A ±J spin glass on the checkerboard lattice, repeating every 18 sites

The infinite checkerboard lattice consists of the integer points (x, y) with x + y odd, with metric R² = x² + y². Only symmetries that also keep the grid of points with x and y both even count. Spins σ = ±1 have H = −Σ J σσ′, with bonds on the pairs at R² = 2 and those at 4 with a grid point at their midpoint. The couplings have periods (6,0) and (0,6). A cell's sites are a (1,0), b (3,0), c (5,0), d (0,1), e (2,1), f (4,1), g (1,2), h (3,2), i (5,2), j (0,3), k (2,3), l (4,3), m (1,4), n (3,4), o (5,4), p (0,5), q (2,5), r (4,5). Two letters name a bond, which may cross into the next cell. Unless listed, J = 1.

Sample 1: J = −1 on ae, ap, aq, dg, dp, ek, gh, gj, kn, mn.
Sample 2: J = −1 on ac, ap, bc, bq, br, cd, dg, di, dj, eh, ek, fh, fi, gj, gk, hk, il, jp, kq, lr, mo, mp, nr.
Sample 3: J = −1 on ac, ad, dp, fi, fl, gi, kq, lr, mo, no.
Sample 4: J = −1 on ad, br, di, hl, mp, nq, nr, op.

Bound each sample's ground-state energy per cell, E₀, over all configurations of the infinite lattice.

Per cell, E = −S + 2W, where S is the sum of the strengths |J|, and W is that sum over the broken (positive) terms. A loop with a negative product of J is frustrated: it must break a bond. If such loops are weighted so that those through each term add to at most its strength, their total weight is at most W. Those tried here repeat no letter, and loops must close in the infinite lattice.

Sample 1 has S = 54. Its shortest candidates have 3 terms (abe, abq, acp, cdp, dgi, egh, egk, ehk, ghk, gij, knq, mnq), and the best weights give W ≥ 6. Breaking ab, cp, eg, gi, hk, nq in every cell would pay for these, but gives gjmk no break. Allowing up to 4, 5, 6 terms (22, 50, 186 candidates) gives 7, 17/2, 9.
The certificate puts weight 1/2 on abe, abq, cdp, dgi, ehk, egk, gij, knq, adcp, gjmk, hknl, kmnq, adghe, beghf, bqmnr, acromq, acrnop, difrop. So E₀ ≥ −54 + 2·9 = −36.
Setting σ = +1 only on a, d, j, k, m, p, and reversing all spins with each step of (6,0), breaks ab, ap, dp, gh, gi, gk, hk, kq, mq, so W = 9 and E₀ = −36. The shortest loops proved 67% of W. A ground state can break terms with spare strength only at zero density, and here these are bc, bf, br, cf, dj, eq, fh, fi, fl, fr, hi, hl, ij, il, jm, jo, jp, ln, lo, lr, mo, mp, no.

Sample 2 has S = 54. Its shortest candidates have 3 terms (abq, adp, bcf, beq, bfr, cdp, dgj, egh, ehk, fhl, gij, hil, jmo, jop, kmq, knq, lor, nor), and the best weights give W ≥ 9. Breaking bf, bq, dp, eh, gj, hl, jo, kq, or in every cell would pay for these, but gives adge no break. Allowing up to 4, 5 terms (41, 79 candidates) gives 10, 12.
The certificate puts weight 1 on adp, abq, bfr, egh, fhl, gij, knq, lor, cdif, jomp, cponr, dgkmj. So E₀ ≥ −54 + 2·12 = −30.
Setting σ = −1 only on a, b, d, e, g, h, i, p, r, and reversing all spins with each step of (0,6), breaks bf, bq, dg, di, dp, eh, hl, ij, kq, mo, op, or, so W = 12 and E₀ = −30. The shortest loops proved 75% of W. Strength is spare on ac, ae, bc, be, ek, eq, hi, hk, il, ln, mn, mq.

Sample 3 has S = 54. Its shortest candidates have 3 terms (acp, cdp, dgi, fhi, fhl, gij, jmo, kmq, knq, lno, lnr, lor, mop, nor), and the best weights give W ≥ 7. Breaking cp, fh, gi, kq, ln, mo, or in every cell would pay for these, but gives adge no break. Allowing up to 4, 5, 6 terms (26, 62, 222 candidates) gives 9, 59/6, 10.
The certificate puts weight 1 on fhl, gij, knq, mop, behif, adjmke; 1/2 on acp, cdp, lor, lnr, lno, nor, apdgeq, acdgeq. So E₀ ≥ −54 + 2·10 = −34.
Setting σ = +1 on the whole cell breaks ac, ad, dp, fi, fl, gi, kq, lr, mo, no, so W = 10 and E₀ = −34. The shortest loops proved 70% of W. Strength is spare on ab, bc, bq, br, cf, cr, di, fr, gh, gk, hk, il, jo, jp, mn, mq.

Sample 4 has S = 54. Its shortest candidates have 3 terms (acd, adp, bcr, bfr, dgi, dij, fhl, hil, jmp, jop, knq, lnr, mnq, nor), and the best weights give W ≥ 7. Breaking ad, br, di, hl, jp, nq, nr in every cell would pay for these, but gives apmq no break. Allowing up to 4 terms (34 candidates) gives 8.
The certificate puts weight 1 on acd, bfr, dij, hil, jop, knq, lnr, apmq. So E₀ ≥ −54 + 2·8 = −38.
Setting σ = +1 on the whole cell breaks ad, br, di, hl, mp, nq, nr, op, so W = 8 and E₀ = −38. The shortest loops proved 88% of W.

All this took 4 s.